Barta's bound for the XXZ model on a polyhedron of 16 triangles and 8 quadrilaterals

For 18 spins 1/2, H = Σ (−SᵢˣSⱼˣ − SᵢʸSⱼʸ + 2 SᵢᶻSⱼᶻ) over 40 bonds: the path 1–2–…–18, 1–3, 1–4, 2–5, 2–9, 3–10, 3–11, 3–12, 4–13, 5–8, 5–9, 5–13, 6–13, 6–16, 7–16, 8–16, 9–14, 9–15, 10–14, 12–14, 13–17, 14–17, 15–18, 16–18. Bound the lowest energy E with total Sᶻ = 0, and the step from E to the lowest energy with Sᶻ = 1.

Bounds are rounded outwards (lower ones down, upper ones up) unless marked “about”, and the stars' minima are rounded down. Errors and the step's range come from the printed bounds.

Every exchange element is −1/2, though the graph has odd loops, so E ≥ min Hψ/ψ for any ψ > 0 on the 48,620 configurations with 9 spins down. If a counts antiparallel bonds, ψ = 1 has Hψ/ψ = 20 − 1.5a. As a is at most 31 and averages 40×2×9×9/(18×17) = 360/17, −26.5 ≤ E ≤ −11.764.

Take ψ = tᵃ with t = 1.3. Exchanging an antiparallel bond's spins adds −½t^(the change in a) to the diagonal energy. The worst configuration at 12 of the 21 values of a:
a | configurations | down spins of the worst | Hψ/ψ
31 | 8 | {1,3,5,7,9,11,13,14,16} | −11 − ½(t⁻¹ + 4t⁻² + 6t⁻³ + 18t⁻⁴ + 2t⁻⁶) ≥ −17.292
30 | 12 | {2,3,4,6,8,10,12,15,17} | −10 − ½(2t + 8t⁻² + 8t⁻³ + 12t⁻⁴) ≥ −17.589
29 | 40 | {1,3,5,6,8,10,12,15,17} | −9 − ½(2 + 5t⁻¹ + 12t⁻² + 4t⁻³ + 6t⁻⁴) ≥ −17.435
27 | 608 | {2,3,4,6,8,11,14,15,16} | −7 − ½(t² + 2t + 5 + 4t⁻¹ + 8t⁻² + 4t⁻³ + 3t⁻⁴) ≥ −16.986
25 | 3000 | {1,5,7,9,11,13,14,15,17} | −5 − ½(4t² + 4t + 6 + t⁻¹ + 4t⁻² + 6t⁻³) ≥ −16.914
23 | 6280 | {1,5,7,9,11…15} | −3 − ½(3t⁴ + t³ + 2t² + 2t + 5 + 2t⁻¹ + 4t⁻² + 4t⁻³) ≥ −16.736
21 | 6368 | {1,6,8,9,10,12,14,15,16} | −1 − ½(4t⁴ + t³ + 3t² + 3t + 4 + 5t⁻¹ + t⁻³) ≥ −16.447
19 | 4632 | {2,3,5,6,8,9,11,15,16} | 1 − ½(2t⁶ + 4t⁴ + t³ + t² + 4t + 2 + 4t⁻¹ + t⁻²) ≥ −16.917
17 | 2152 | {1,4,5,6,9,10,13,14,15} | 3 − ½(9t⁴ + 3t³ + 3t² + t + t⁻¹) ≥ −16.718
15 | 752 | {4…10,13,14} | 5 − ½(t⁶ + 8t⁴ + 3t³ + 3t²) ≥ −14.669
13 | 184 | {1,2,3,5,7…11} | 7 − ½(5t⁶ + t⁴ + 2t³ + 2t² + 2t + 1) ≥ −12.183
10 | 16 | {1…5,8,9,10,11} | 10 − ½(8t⁶ + 2t³) ≥ −11.505
The other values of a give at least −17.278, so E ≥ −17.589.

For comparison, a star of d bonds with Sᶻ = m has its lowest level at −Δ/4 − ½√((d+1)²/4 + (Δ² − 1)m²) if |m| ≤ (d − 1)/2, where Δ = 2 is the zz coupling. Its polarized states, at Δd/4, lie higher. H is half the sum of the stars of 3, 4 and 6 bonds around every site, with the minima −0.5 − ½√(2² + 3×1²), −0.5 − ½√(2.5² + 3×1.5²) and −0.5 − ½√(3.5² + 3×2.5²), so E ≥ ½(−4×1.823 − 8×2.303 − 6×3.284) = −22.71.

The eigenvector certifies −15.67664 ≤ E ≤ −15.67663. Barta's and Rayleigh's bounds, each optimized, with parameters counted after symmetry and errors relative to that upper end:
  tᵃ (1 parameter, 0.1 s): −17.527 (12%) and −15.403 (1.7%)
  a factor per bond (6 parameters, 0.2 s): −16.949 (8.1%) and −15.532 (0.92%)
  + pairs at distance 2 (21 parameters, 0.9 s): −16.579 (5.8%) and −15.628 (0.31%)
  + all pairs (26 parameters, 0.5 s): −16.519 (5.4%) and −15.636 (0.26%)
Rayleigh's best t is about 1.451, and at its unrounded value Barta's bound is about −30.4.

With 8 spins down, such functions give [−16.16, −15.167]. So by them alone the step lies between −16.16 + 15.636 = −0.524 and −15.167 + 16.519 = 1.352, which doesn't even show its sign. That sector's eigenvector certifies [−15.23858, −15.23857], and the two eigenvectors narrow the difference to [0.43805, 0.43807].